Sums of squares for the J₁–J₂ XX chain

Each site n ∈ ℤ has a spin ½, with Pauli matrices Xₙ, Yₙ, Zₙ, and

H = Σₙ [XₙXₙ₊₁ + YₙYₙ₊₁ − XₙXₙ₊₂ − YₙYₙ₊₂].

Bound the ground-state energy per site, e, by writing H as a constant plus squares.

Bounds are rounded outwards (lower ones down, upper ones up), but values after ≈ are rounded to the nearest. Gaps come from the printed numbers, unless stated otherwise.

Term by term, e ≥ −4. Anticommuting terms do better: (X₁X₂ − Y₁Y₃)² = 2 and (Y₁Y₂ − X₁X₃)² = 2, so e ≥ −√2 − √2 ≥ −2.829.

A square A†A has a nonnegative mean, and a Pauli string's lies in [−1, 1]. Write ≃ for equality once summed over translates.
A = 6 + 3X₂X₃ + 3Y₃Y₄ − 2X₁X₃ − 2Y₃Y₅ has A†A = 62 − 12X₁X₂ + 36X₂X₃ + 36Y₃Y₄ − 12Y₄Y₅ − 24X₁X₃ − 24Y₃Y₅ ≃ 62 + 24X₁X₂ + 24Y₁Y₂ − 24X₁X₃ − 24Y₁Y₃.
The summand of H is then ≃ (1/24) A†A − 31/12, so e ≥ −31/12 ≈ −2.5833.

A better choice:
B = 8 + 5X₂X₃ + 5Y₂Y₃ − 5Z₂Z₃ − 3X₁X₃ − 3Y₁Y₃ − 3Z₁Z₃ has B†B = 166 − 30X₁X₂ − 30Y₁Y₂ + 30Z₁Z₂ + 130X₂X₃ + 130Y₂Y₃ − 130Z₂Z₃ − 66X₁X₃ − 66Y₁Y₃ − 66Z₁Z₃ ≃ 166 + 100X₁X₂ + 100Y₁Y₂ − 100Z₁Z₂ − 66X₁X₃ − 66Y₁Y₃ − 66Z₁Z₃.
C = 3 + Z₂Z₃ + X₃X₄ + Y₃Y₄ + Z₁Z₃ − X₃X₅ − Y₃Y₅ has C†C = 15 + 2Z₁Z₂ + 6Z₂Z₃ + 6X₃X₄ + 6Y₃Y₄ − 2Z₃Z₄ − 2X₄X₅ − 2Y₄Y₅ + 6Z₁Z₃ − 6X₃X₅ − 6Y₃Y₅ − 2Z₃Z₅ ≃ 15 + 4X₁X₂ + 4Y₁Y₂ + 6Z₁Z₂ − 6X₁X₃ − 6Y₁Y₃ + 4Z₁Z₃.
The summand of H is then ≃ 0.006 B†B + 0.1 C†C − 2.496 − 0.004 X₁X₃ − 0.004 Y₁Y₃ − 0.004 Z₁Z₃, so e ≥ −2.496 − 0.004 − 0.004 − 0.004 = −2.508.

Matrix-product states of bond dimension χ give e ≤ −2.222 (χ = 2), −2.263 (χ = 4), −2.270 (χ = 8) and −2.271 (χ = 16 to 32). From its unrounded means, the best has ⟨B†B⟩ = 7.5 and ⟨C†C⟩ = 1.83. With their weights these contribute 0.045 + 0.183 = 0.228 to its excess of about 0.237 over −2.508, and the leftover strings the rest. The best product state found has −2.000, which puts the correlation energy at about 0.271. Gaps to −2.271 below are fractions of that.

A semidefinite program finds the best squares built from all strings, of limited length, in a window of sites, with leftover terms of H bounded by their size:

most factors | most sites spanned | window | strings | e ≥ | gap | time
1 | 1 | 4 | 13 | −4 | 638% | 0.01 s
1 | 1 | 12 | 37 | −4 | 638% | 0.01 s
2 | 2 | 4 | 40 | −2.733 | 170% | 0.01 s
2 | 2 | 10 | 112 | −2.550 | 103% | 0.05 s
2 | 3 | 6 | 100 | −2.440 | 62% | 0.04 s
3 | 3 | 4 | 112 | −2.733 | 170% | 0.03 s
3 | 3 | 6 | 208 | −2.431 | 59% | 0.1 s
2 | 3 | 10 | 184 | −2.346 | 28% | 0.2 s
3 | 3 | 8 | 304 | −2.361 | 33% | 0.6 s
3 | 3 | 12 | 496 | −2.316 | 17% | 4 s
3 | 4 | 6 | 397 | −2.431 | 59% | 0.5 s
4 | 4 | 6 | 640 | −2.431 | 59% | 2 s

So −2.316 ≤ e ≤ −2.271. The lower bound comes from the row (3, 3, 12), by a separate certificate that is not printed. The row (2, 3, 10) falls from −2.346 to −2.375 when the squares may not use Zₙ anywhere, −2.367 without XₙYₙ₊₁, −2.367 without YₙXₙ₊₁, −2.363 without YₙXₙ₊₂ and −2.363 without XₙYₙ₊₂. Dropping Xₙ, Yₙ or YₙZₙ₊₂ alone widens its unrounded gap by under 1%. Other strings, which it uses no more than these, were not tested.

uncertified mean | best row's optimum | trial state
XₙXₙ₊₁ | −0.587 | −0.614
YₙYₙ₊₁ | −0.587 | −0.553
XₙXₙ₊₂ | 0.571 | 0.585
YₙYₙ₊₂ | 0.571 | 0.520
ZₙZₙ₊₁ | −0.201 | −0.193
ZₙZₙ₊₂ | −0.205 | −0.179